Charge transfer with three strictly correlated electrons on 10 sites of a square lattice

A finite lattice model has three electrons, at most one per site. The sites are A (0,0), B (1,0), C (0,1), D (4,0), E (5,0), F (4,1), G (5,1), H (6,1), J (5,2), K (6,2):

  A B     D E
  C       F G H
            J K

The screened pair energy 100 exp(−r/2)/r is rounded to w = 61, 35, 18, 15, 9, 7, 7, 3, 3, 2, 2, 2, 1, 1, 1, 1 at squared distances r² = 1, 2, 4, 5, 8, 9, 10, 16, 17, 20, 25, 26, 29, 36, 37, 40. For 0 ≤ x ≤ 0.5 the mean occupations are ρ = A 0.4, B 0.4, C 0.6 − x, D 0.4, E 0.5 − x, F 0.3, G 0.1 + x, H 0.2, J 0.1, K x. A plan is a mixture of configurations (lists of occupied sites) with these means, and V(x) is the least mean repulsion of any plan.

The pair energies are
   B  C D  E  F  G  H  J  K
A 61 61 3  2  3  2  1  1  1
B    35 7  3  7  3  2  2  1
C       3  2  3  2  1  2  1
D         61 61 35 15 15  9
E            35 61 35 18 15
F               61 18 35 15
G                  61 61 35
H                     35 61
J                        61

Lower bounds. For a potential u on the sites, let c be the least of repulsion minus summed u over the 120 configurations. Averaging over a plan gives V(x) ≥ c + Σ u_i ρ_i(x), a line of slope u_G + u_K − u_C − u_E. Each u below is optimal at the stated x, and a configuration that attains c is in brackets.
1. At x = 0, u = (28, 32, 28, 32, 27, 32, 27, 6, 6, 0) has c = 40 − 87 = −47 (ADG) and Σuρ = 81.2 − 28x, so V ≥ 34.2 − 28x.
2. At x = 0.5, u = (0, 4, 0, 44, 44, 50, 66, 42, 45, 39) has c = 40 − 110 = −70 (ADG) and Σuρ = 75.7 + 61x, so V ≥ 5.7 + 61x.
3. Lines 1 and 2 cross at x ≈ 0.32, where u = (1, 5, 1, 5, 7, 11, 27, 3, 4, 0) has c = 40 − 33 = 7 (ADG) and Σuρ = 15.5 + 19x, so V ≥ 22.5 + 19x.
4. Lines 1 and 3 cross at x ≈ 0.25, where u = (18, 22, 18, 22, 24, 25, 27, 6, 4, 0) has c = 40 − 67 = −27 (ADG) and Σuρ = 59.4 − 15x, so V ≥ 32.4 − 15x.
5. Lines 1 and 4 cross at x ≈ 0.14, where u = (23, 27, 23, 24, 24, 27, 24, 6, 6, 0) has c = 19 − 53 = −34 (ADH) and Σuρ = 67.7 − 23x, so V ≥ 33.7 − 23x.
6. Lines 3 and 4 cross at x ≈ 0.29, where u = (15, 19, 15, 19, 21, 25, 27, 3, 4, 0) has c = 40 − 61 = −21 (ADG) and Σuρ = 51.9 − 9x, so V ≥ 30.9 − 9x.
7. Lines 4 and 5 cross at x ≈ 0.16, where u = (20, 24, 20, 24, 24, 27, 27, 6, 6, 0) has c = 40 − 71 = −31 (ADG) and Σuρ = 63.8 − 17x, so V ≥ 32.8 − 17x.

Upper bounds. At both ends, and wherever the highest line changes, a plan attains it:
x = 0: 0.3 BCE + 0.2 ADH + 0.1 ADJ + 0.1 AEF + 0.1 BCF + 0.1 CDG + 0.1 CEF costs 0.3·40 + 0.2·19 + 0.1·19 + 0.1·40 + 0.1·45 + 0.1·40 + 0.1·40 = 34.2.
Lines 1 and 5, x = 0.5/5 = 0.1: 0.2 ADH + 0.2 BCG + 0.2 CEF + 0.1 ADJ + 0.1 AEF + 0.1 BCE + 0.1 BDK costs 0.2·19 + 0.2·40 + 0.2·40 + 0.1·19 + 0.1·40 + 0.1·40 + 0.1·17 = 31.4.
Lines 5 and 7, x = 0.9/6 = 0.15: 0.25 BCG + 0.2 ADH + 0.15 AEF + 0.15 CEF + 0.1 BDK + 0.05 ADJ + 0.05 BEJ + 0.05 CDK costs 0.25·40 + 0.2·19 + 0.15·40 + 0.15·40 + 0.1·17 + 0.05·19 + 0.05·23 + 0.05·13 = 30.25.
Lines 7 and 4, x = 0.4/2 = 0.2: 0.2 AEF + 0.2 BCG + 0.1 ADG + 0.1 ADH + 0.1 BDK + 0.1 BEJ + 0.1 CDK + 0.1 CFH costs 0.2·40 + 0.2·40 + 0.1·40 + 0.1·19 + 0.1·17 + 0.1·23 + 0.1·13 + 0.1·22 = 29.4.
Lines 4 and 6, x = 1.5/6 = 0.25: 0.2 ADG + 0.15 BCG + 0.1 AEF + 0.1 AFH + 0.1 BDK + 0.1 BEJ + 0.1 CDK + 0.1 CFH + 0.05 BEK costs 0.2·40 + 0.15·40 + 0.1·40 + 0.1·22 + 0.1·17 + 0.1·23 + 0.1·13 + 0.1·22 + 0.05·19 = 28.65.
Lines 6 and 3, x = 8.4/28 = 0.3: 0.3 ADG + 0.2 CFH + 0.1 AFK + 0.1 BCG + 0.1 BDK + 0.1 BEJ + 0.1 BEK costs 0.3·40 + 0.2·22 + 0.1·19 + 0.1·40 + 0.1·17 + 0.1·23 + 0.1·19 = 28.2.
Lines 3 and 2, x = 16.8/42 = 0.4: 0.3 ADG + 0.2 BGK + 0.2 CFH + 0.1 AFK + 0.1 BDK + 0.1 BEJ costs 0.3·40 + 0.2·39 + 0.2·22 + 0.1·19 + 0.1·17 + 0.1·23 = 30.1.
x = 0.5: 0.3 BGK + 0.2 ADG + 0.1 ADJ + 0.1 AFH + 0.1 BFK + 0.1 CFH + 0.1 DGK costs 0.3·39 + 0.2·40 + 0.1·19 + 0.1·22 + 0.1·23 + 0.1·22 + 0.1·79 = 36.2.
Mixing neighbouring plans attains it in between, so V is exact throughout. Its greatest sag below its end-to-end chord is 7.2, and relative to that the largest gap was 47% with 2 lines, 20% with 3, 3.4% with 4 or 5 and 1.0% with 6.

At a kink two potentials are optimal, so their difference stops a combination of counts n from fluctuating:
x | slope | in every optimal plan
0.1 | −28 → −23 | 5n(HJK) + 2n(EG) − 3n(D) = 2, and also n(ABCDF) = 2
0.15 | −23 → −17 | n(G) − n(ABC) = −1
0.2 | −17 → −15 | n(EGHK) = 1
0.25 | −15 → −9 | n(FGJK) = 1
0.3 | −9 → 19 | n(GHJK) = 1
0.4 | 19 → 61 | n(J) − n(E) − 20n(ABC) = −20, and also n(ABC) = 1
For any bias b between 19 and 61, V(x) − bx is least at x = 0.4.